Temple–Kato bounds from the top down for a Hulthén potential with exponential terms

(a) A particle in three dimensions has H = −∇² + V with V = −4/(e^r − 1) − 6e^(−r) − 10e^(−2r) (ħ²/2m = 1). E₀ < E₁ < … are its levels among s states. Starting from a crude lower bound on E₂, enclose E₁ and then E₀.
(b) As in (a), with V = −4/(e^r − 1) − 10e^(−r) − 10e^(−2r).

Bounds are rounded outwards (lower ones down, upper ones up). Gaps and percentages come from the rounded numbers as printed.

(a) On u = rψ, with u(0) = 0, H acts as −u″ + Vu. Put z = 1 − e^(−r) ∈ (0, 1), so that z′ = 1 − z and V = −4/z − 12 + 26z − 10z².

Let E₂ mean the edge of the continuum if there is no third level. The Hulthén potential V₀ = −11/z has levels eₙ = −(11 + (n + 1)²)²/(2n + 2)² while (n + 1)² < 11, and a continuum from −11. Since
  z(V − V₀ − 11) = 7 − 23z + 26z² − 10z³ = (1 − z)[10(z − 4/5)² + 3/5] ≥ 0
min–max gives E₂ ≥ −100/9 + 11 = −1/9.

Write η for a state's mean energy and σ² for its variance. For χ = (z − 1/2)φ with φ = z e^(−r/2), (H + 1)χ = (−1/z + 85/8 − 121z/4 + 31z² − 10z³)φ. Averaging over the normalized φ², ⟨zⁿ⁺¹⟩/⟨zⁿ⟩ = (n + 3)/(n + 4), so ⟨1/z²⟩ = 3, ⟨1/z⟩ = 3/2, ⟨z⟩ = 3/4, ⟨z²⟩ = 3/5, ⟨z³⟩ = 1/2, ⟨z⁴⟩ = 3/7, ⟨z⁵⟩ = 3/8 and ⟨z⁶⟩ = 1/3. Then
  ‖χ‖² = ⟨1/4 − z + z²⟩ = 1/4 − 3/4 + 3/5 = 1/10
  (χ, (H + 1)χ) = ⟨1/(2z) − 101/16 + 103z/4 − 183z²/4 + 36z³ − 10z⁴⟩ = 3/4 − 101/16 + 309/16 − 549/20 + 18 − 30/7 = 1/70
  ‖(H + 1)χ‖² = ⟨1/z² − 85/(4z) + 11097/64 − 11277z/16 + 25501z²/16 − 2088z³ + 1566z⁴ − 620z⁵ + 100z⁶⟩ = 3 − 255/8 + 11097/64 − 33831/64 + 76503/80 − 1044 + 4698/7 − 465/2 + 100/3 = 571/3360
so η₁ = −1 + (1/70)/(1/10) = −6/7 and σ₁² = (571/3360)/(1/10) − (1/7)² = 3949/2352. As (H − E₁)(H + 1/9) ≥ 0, E₁ ≥ −6/7 − (3949/2352)/(−1/9 + 6/7) = −2337/752 > −3.11.

Now E₁ ≥ −10/3 serves in Temple's inequality for the lowest level. For u = φ = z e^(−2r), (H + 21)u = (1/z + 26z − 10z²)φ. Averaging over the normalized φ², ⟨zⁿ⁺¹⟩/⟨zⁿ⟩ = (n + 3)/(n + 7), so ⟨1/z²⟩ = 15, ⟨1/z⟩ = 3, ⟨z⟩ = 3/7, ⟨z²⟩ = 3/14, ⟨z³⟩ = 5/42 and ⟨z⁴⟩ = 1/14. Then
  (u, (H + 21)u) = ⟨1/z + 26z − 10z²⟩ = 3 + 78/7 − 15/7 = 12
  ‖(H + 21)u‖² = ⟨1/z² + 52 − 20z + 676z² − 520z³ + 100z⁴⟩ = 15 + 52 − 60/7 + 1014/7 − 1300/21 + 50/7 = 3119/21
so η = −21 + 12 = −9 and σ² = 3119/21 − 12² = 95/21. Thus E₀ ≥ −9 − (95/21)/(−10/3 + 9) = −1166/119 > −9.80.

Since E₀ ≤ −9, also (H + 9)(H − E₁) ≥ 0, and χ gives Kato's E₁ ≤ −6/7 + (3949/2352)/(−6/7 + 9) = −1781/2736 < −0.65.

So −9.80 ≤ E₀ ≤ −9.00, a gap of 8.6% of the binding energy. Numerically (uncertified) E₀ ≈ −9.271. On the same scale the lower bound misses it by 5.7%, and the upper by 2.9%. The interval −3.11 ≤ E₁ ≤ −0.65, around the numerical −1.128, is 30% of the numerical spacing.

(b) Put z = 1 − e^(−r) ∈ (0, 1), so that z′ = 1 − z and V = −4/z − 16 + 30z − 10z².

The Hulthén potential V₀ = −13/z has levels eₙ = −(13 + (n + 1)²)²/(2n + 2)² while (n + 1)² < 13, and a continuum from −13. Since
  z(V − V₀ − 64/5) = 9 − 144z/5 + 30z² − 10z³ = (z − 4/5)²(14 − 10z) + 1/25 ≥ 0
min–max gives E₂ ≥ −121/9 + 64/5 = −29/45 > −2/3.

For χ = (z − 1/2)φ with φ = z e^(−r/2), (H + 1)χ = (−1/z + 101/8 − 145z/4 + 35z² − 10z³)φ. Averaging over the normalized φ², ⟨zⁿ⁺¹⟩/⟨zⁿ⟩ = (n + 3)/(n + 4), so ⟨1/z²⟩ = 3, ⟨1/z⟩ = 3/2, ⟨z⟩ = 3/4, ⟨z²⟩ = 3/5, ⟨z³⟩ = 1/2, ⟨z⁴⟩ = 3/7, ⟨z⁵⟩ = 3/8 and ⟨z⁶⟩ = 1/3. Then
  ‖χ‖² = ⟨1/4 − z + z²⟩ = 1/4 − 3/4 + 3/5 = 1/10
  (χ, (H + 1)χ) = ⟨1/(2z) − 117/16 + 123z/4 − 215z²/4 + 40z³ − 10z⁴⟩ = 3/4 − 117/16 + 369/16 − 129/4 + 20 − 30/7 = −1/28
  ‖(H + 1)χ‖² = ⟨1/z² − 101/(4z) + 14841/64 − 15765z/16 + 35485z²/16 − 2790z³ + 1950z⁴ − 700z⁵ + 100z⁶⟩ = 3 − 303/8 + 14841/64 − 47295/64 + 21291/16 − 1395 + 5850/7 − 525/2 + 100/3 = 179/672
so η₁ = −1 + (−1/28)/(1/10) = −19/14 and σ₁² = (179/672)/(1/10) − (5/14)² = 5965/2352. As (H − E₁)(H + 2/3) ≥ 0, E₁ ≥ −19/14 − (5965/2352)/(−2/3 + 19/14) = −1167/232 > −5.04.

Now E₁ ≥ −21/4 serves in Temple's inequality for the lowest level. For u = φ = z e^(−2r), (H + 25)u = (1/z + 30z − 10z²)φ. Averaging over the normalized φ², ⟨zⁿ⁺¹⟩/⟨zⁿ⟩ = (n + 3)/(n + 7), so ⟨1/z²⟩ = 15, ⟨1/z⟩ = 3, ⟨z⟩ = 3/7, ⟨z²⟩ = 3/14, ⟨z³⟩ = 5/42 and ⟨z⁴⟩ = 1/14. Then
  (u, (H + 25)u) = ⟨1/z + 30z − 10z²⟩ = 3 + 90/7 − 15/7 = 96/7
  ‖(H + 25)u‖² = ⟨1/z² + 60 − 20z + 900z² − 600z³ + 100z⁴⟩ = 15 + 60 − 60/7 + 1350/7 − 500/7 + 50/7 = 195
so η = −25 + 96/7 = −79/7 and σ² = 195 − (96/7)² = 339/49. Thus E₀ ≥ −79/7 − (339/49)/(−21/4 + 79/7) = −2101/169 > −12.44.

Since E₀ ≤ −79/7, also (H + 79/7)(H − E₁) ≥ 0, and χ gives Kato's E₁ ≤ −19/14 + (5965/2352)/(−19/14 + 79/7) < −1.10.

So −12.44 ≤ E₀ ≤ −11.28, a gap of 9.8% of the binding energy. Numerically (uncertified) E₀ ≈ −11.787. On the same scale the lower bound misses it by 5.5%, and the upper by 4.3%. The interval −5.04 ≤ E₁ ≤ −1.10, around the numerical −2.101, is 41% of the numerical spacing.